SU(4) electrons at fillings 1/5, 3/5 and 5/3 of graphene's N = 1 Landau level, between two metal gates

Electrons with four degenerate flavours on the infinite plane are confined to graphene's N = 1 Landau level, with ν particles per flux quantum. Lengths are in magnetic lengths ℓ, and energies in e²/ℓ. Metal planes lie at distance 0.8 on both sides. The pair potential is v(r) = Σⱼ (−1)ʲ/√(r² + 2.56j²), summed over all integers j, with transform v̂(k) = 2π tanh(0.8k)/k. The level's form factor is F = 1 − (1/4)x, with x = k². We bound ε, the least interaction energy per particle less the uniform mean field, over all flavour states, in this projected model.

Bounds are rounded outwards: lower ones and their terms down, and upper ones (the trial states' energies) up. Gaps and percentages come from the printed numbers.

The guiding centres Rⱼ have a structure factor s = ⟨|Σⱼ exp(ik·Rⱼ)|²⟩/N ≥ 0, averaged over angles and without the mean density's peak. Write x = k² and [f] = ∫s f exp(−x/2) dx. A particle has on average aₘ = 2ν − 2(−1)ᵐ + [Lₘ] ≥ 0 partners of relative angular momentum m, with Laguerre's Lₘ(x). Swapping a pair's flavours gives −(−1)ᵐ, so the SU(4) generators' structure factor, also nonnegative, has moments [Lₘ]′ = 15/2 − (5/4)aₘ for even m and −15/2 + (3/4)aₘ for odd m. With U = (1 − (1/4)x)² v̂/(4π), ε = ε₀ + [U]/2, where ε₀ = −½∫U exp(−x/2) dx = −0.162745, rounded down. Since s ≥ 0, any W ≤ U has [W] ≤ [U], and any Y ≥ 0 has [Y] ≥ 0. A certificate is a W whose moment the constraints bound from below. Interval arithmetic proves each inequality for all x > 0.

ν = 1/5.
W = 0.206L₀ + 0.091L₁ + 0.041L₂ + 0.008L₃ = 0.346 − 0.197x + 0.065x²/2 − 0.008x³/6 ≤ U

x | 0.5 | 1 | 1.8 | 4 | 7.6 | 10 | 15
U | 0.2773 | 0.1868 | 0.0891 | 0 | 0.1434 | 0.3513 | 0.9723
W | 0.2555 | 0.1802 | 0.0889 | −0.0073 | 0.1407 | 0.2927 | 0.2035

So [W] = 0.296 − 0.692ν + 0.206a₀ + 0.091a₁ + 0.041a₂ + 0.008a₃, and ε ≥ −0.162745 + 0.078800 = −0.083945.

ν = 3/5. No short certificate was found that gains much.

ν = 5/3. No short certificate was found that gains much.

Upper bounds come from Hartree–Fock states with full flavours and one partly filled. Uniform occupation f of a flavour gives its particles fε₀. Three crystals that converged poorly are left out.

State | ν = 1/5 | ν = 3/5 | ν = 5/3
uniform occupation | −0.03254 | −0.0976 | −0.1410
stripes | −0.06741 (period 4.3) | −0.1242 (period 3.8) | −0.1492 (period 3.9)
triangular Wigner crystal | −0.07712 | −0.1302 (of holes) | −0.1515 (of holes)
triangular crystal of 2-particle bubbles | – | −0.1166 (of holes) | −0.1454 (of holes)

Optimized lower bounds follow, first from the pair constraints up to a given m, and last with one group of them left out.

Constraints | ν = 1/5 | ν = 3/5 | ν = 5/3 | Time
s ≥ 0 alone | −0.16275 | −0.1628 | −0.1628 | –
m ≤ 1 | −0.13243 | −0.1628 | −0.1628 | 0.04 s
m ≤ 3 | −0.08353 | −0.1628 | −0.1628 | 0.04 s
m ≤ 5 | −0.07994 | −0.1628 | −0.1628 | 0.06 s
m ≤ 7 | −0.07962 | −0.1627 | −0.1628 | 0.07 s
m ≤ 11 | −0.07962 | −0.1626 | −0.1628 | 0.1 s
m ≤ 15 | −0.07960 | −0.1626 | −0.1628 | 0.2 s
m ≤ 19 | −0.07958 | −0.1626 | −0.1628 | 0.2 s
m ≤ 18 without aₘ ≥ 0 | −0.16275 | −0.1628 | −0.1628 | –
m ≤ 19 without the flavour channel | −0.07958 | −0.1626 | −0.1628 | –

With gaps relative to the best trial energy:
At ν = 1/5, −0.07958 ≤ ε ≤ −0.07712 (3.2%); at maximal polarization, the pair constraints of the one partly filled flavour give ε ≥ −0.07955.
At ν = 3/5, −0.1626 ≤ ε ≤ −0.1302 (25%); at maximal polarization, the pair constraints of the one partly filled flavour give ε ≥ −0.1489.
At ν = 5/3, −0.1628 ≤ ε ≤ −0.1515 (7.5%); at maximal polarization, the pair constraints of the one partly filled flavour give ε ≥ −0.1554.